A local energy with a node for a quartic single well

(a) A particle on the line has H = −d²/dx² + V with V = x⁴ − x³ − 4x (ħ²/2m = 1). E₀ < E₁ < … are its levels. Bound the excited level E₁.
(b) As in (a), with V = 4x⁴ − x³ − 4x.

Bounds are rounded outwards (lower ones down, upper ones up). Gaps and percentages come from the rounded numbers as printed.

(a) Let ξ = P exp(−∫W dx) have one node. States that vanish at ξ's node form a subspace of codimension one, on which Barta's argument works on each side, so E₁ ≥ inf U with U = Hξ/ξ = V + W′ − W² + (2WP′ − P″)/P. W is chosen to cancel the pole, and primes mean d/dx.

Take P = x − 1 and W = 5x²/6 − 5/6. Then
  2WP′ − P″ = 5x²/3 − 5/3 = (5x/3 + 5/3)(x − 1)
  V + W′ − W² = 11x⁴/36 − x³ + 25x²/18 − 7x/3 − 25/36
  U = 11x⁴/36 − x³ + 25x²/18 − 2x/3 + 35/36
  U − 5/6 = 11x⁴/36 − x³ + 25x²/18 − 2x/3 + 5/36 = (11/36)(x² − 18x/11 + 1/2)² + (1/9)(x − 3/4)² + 61x²/396 ≥ 0
so E₁ ≥ 5/6 > 0.83.

Take P = x − 1 and W = 2x²/3 + 2x/3 − 4/3. Then
  2WP′ − P″ = 4x²/3 + 4x/3 − 8/3 = (4x/3 + 8/3)(x − 1)
  V + W′ − W² = 5x⁴/9 − 17x³/9 + 4x²/3 − 8x/9 − 10/9
  U = 5x⁴/9 − 17x³/9 + 4x²/3 + 4x/9 + 14/9
  U − 59/40 = 5x⁴/9 − 17x³/9 + 4x²/3 + 4x/9 + 29/360 = (5/9)(x² − 17x/10 − 1/4)² + (1/180)(x − 5/2)² + 1/90 ≥ 0
so E₁ ≥ 59/40 > 1.47.

Upper bound. The eigenvalues of H on any two-dimensional subspace, its Ritz values, lie above E₀ and E₁ in turn. Take φ = e^(−(x − 4/5)²) and the orthogonal χ = (x − 4/5)φ. Matrix elements are taken as (g, Hh) = ∫(g′h′ + Vgh). Averaging over the normalized φ², x is Gaussian with mean 4/5 and variance 1/4, so ⟨x⟩ = 4/5, ⟨x²⟩ = 89/100, ⟨x³⟩ = 139/125, ⟨x⁴⟩ = 15571/10000, ⟨x⁵⟩ = 29471/12500 and ⟨x⁶⟩ = 3832519/1000000. Then
  (φ, Hφ) = ⟨x⁴ − x³ + 4x² − 52x/5 + 64/25⟩ = 15571/10000 − 139/125 + 89/25 − 208/25 + 64/25 = −17549/10000
  (φ, Hχ) = ⟨x⁵ − 9x⁴/5 + 24x³/5 − 68x²/5 + 222x/25 − 56/125⟩ = 29471/12500 − 140139/50000 + 3336/625 − 1513/125 + 888/125 − 56/125 = −1111/2000
  (χ, Hχ) = ⟨x⁶ − 13x⁵/5 + 156x⁴/25 − 436x³/25 + 444x²/25 − 544x/125 + 49/625⟩ = 3832519/1000000 − 383123/62500 + 607269/62500 − 60604/3125 + 9879/625 − 2176/625 + 49/625 = 17151/40000
  ‖χ‖² = ⟨x² − 8x/5 + 16/25⟩ = 89/100 − 32/25 + 16/25 = 1/4
The Ritz values solve (E + 17549/10000)(E − 17151/10000) = 1234321/1000000, so E₀ ≤ −199/10000 − √((347/200)² + 1234321/1000000) < −2.08 and E₁ ≤ −199/10000 + √((347/200)² + 1234321/1000000) < 2.05.

So 1.47 ≤ E₁ ≤ 2.05, a gap of 14% of the spacing E₁ − E₀ (4.04). Numerically (uncertified) E₁ ≈ 1.876. On the same scale the lower bounds 0.83 and 1.47 miss it by 26% and 10%, and the upper by 4.3%.

(b) Take P = x − 1/3 and W = 8x/3 − 8/9. Then
  2WP′ − P″ = 16x/3 − 16/9 = (16/3)(x − 1/3)
  V + W′ − W² = 4x⁴ − x³ − 64x²/9 + 20x/27 + 152/81
  U = 4x⁴ − x³ − 64x²/9 + 20x/27 + 584/81
  U − 11/3 = 4x⁴ − x³ − 64x²/9 + 20x/27 + 287/81 = 4(x² − x/8 − 9/10)² + (19/720)(x − 172/57)² + 269/4275 ≥ 0
so E₁ ≥ 11/3 > 3.66.

Take P = x − 2/5 and W = x²/2 + 2x − 22/25. Then
  2WP′ − P″ = x² + 4x − 44/25 = (x + 22/5)(x − 2/5)
  V + W′ − W² = 15x⁴/4 − 3x³ − 78x²/25 + 13x/25 + 766/625
  U = 15x⁴/4 − 3x³ − 78x²/25 + 38x/25 + 3516/625
  U − 14/3 = (15/4)(x² − 2x/5 − 1/2)² + (3/100)(x + 1/3)² + 181/10000 ≥ 0
so E₁ ≥ 14/3 > 4.66.

Upper bound. Take φ = e^(−3(x − 1/4)²/2) and the orthogonal χ = (x − 1/4)φ. Averaging over the normalized φ², x is Gaussian with mean 1/4 and variance 1/6, so ⟨x⟩ = 1/4, ⟨x²⟩ = 11/48, ⟨x³⟩ = 9/64, ⟨x⁴⟩ = 115/768, ⟨x⁵⟩ = 403/3072 and ⟨x⁶⟩ = 5809/36864. Then
  (φ, Hφ) = ⟨4x⁴ − x³ + 9x² − 17x/2 + 9/16⟩ = 115/192 − 9/64 + 33/16 − 17/8 + 9/16 = 23/24
  (φ, Hχ) = ⟨4x⁵ − 2x⁴ + 37x³/4 − 43x²/4 − 5x/16 + 39/64⟩ = 403/768 − 115/384 + 333/256 − 473/192 − 5/64 + 39/64 = −13/32
  (χ, Hχ) = ⟨4x⁶ − 3x⁵ + 39x⁴/4 − 209x³/16 − 5x²/8 + 35x/16 + 169/256⟩ = 5809/9216 − 403/1024 + 1495/1024 − 1881/1024 − 55/384 + 35/64 + 169/256 = 133/144
  ‖χ‖² = ⟨x² − x/2 + 1/16⟩ = 11/48 − 1/8 + 1/16 = 1/6
The Ritz values solve (E − 23/24)(E − 133/24) = 507/512, so E₀ ≤ 13/4 − √((55/24)² + 507/512) = 13/4 − 7√1174/96 < 0.76 and E₁ ≤ 13/4 + √((55/24)² + 507/512) = 13/4 + 7√1174/96 < 5.75.

So 4.66 ≤ E₁ ≤ 5.75, a gap of 22% of the spacing E₁ − E₀ (4.98). Numerically (uncertified) E₁ ≈ 5.587. On the same scale the lower bounds 3.66 and 4.66 miss it by 39% and 19%, and the upper by 3.3%.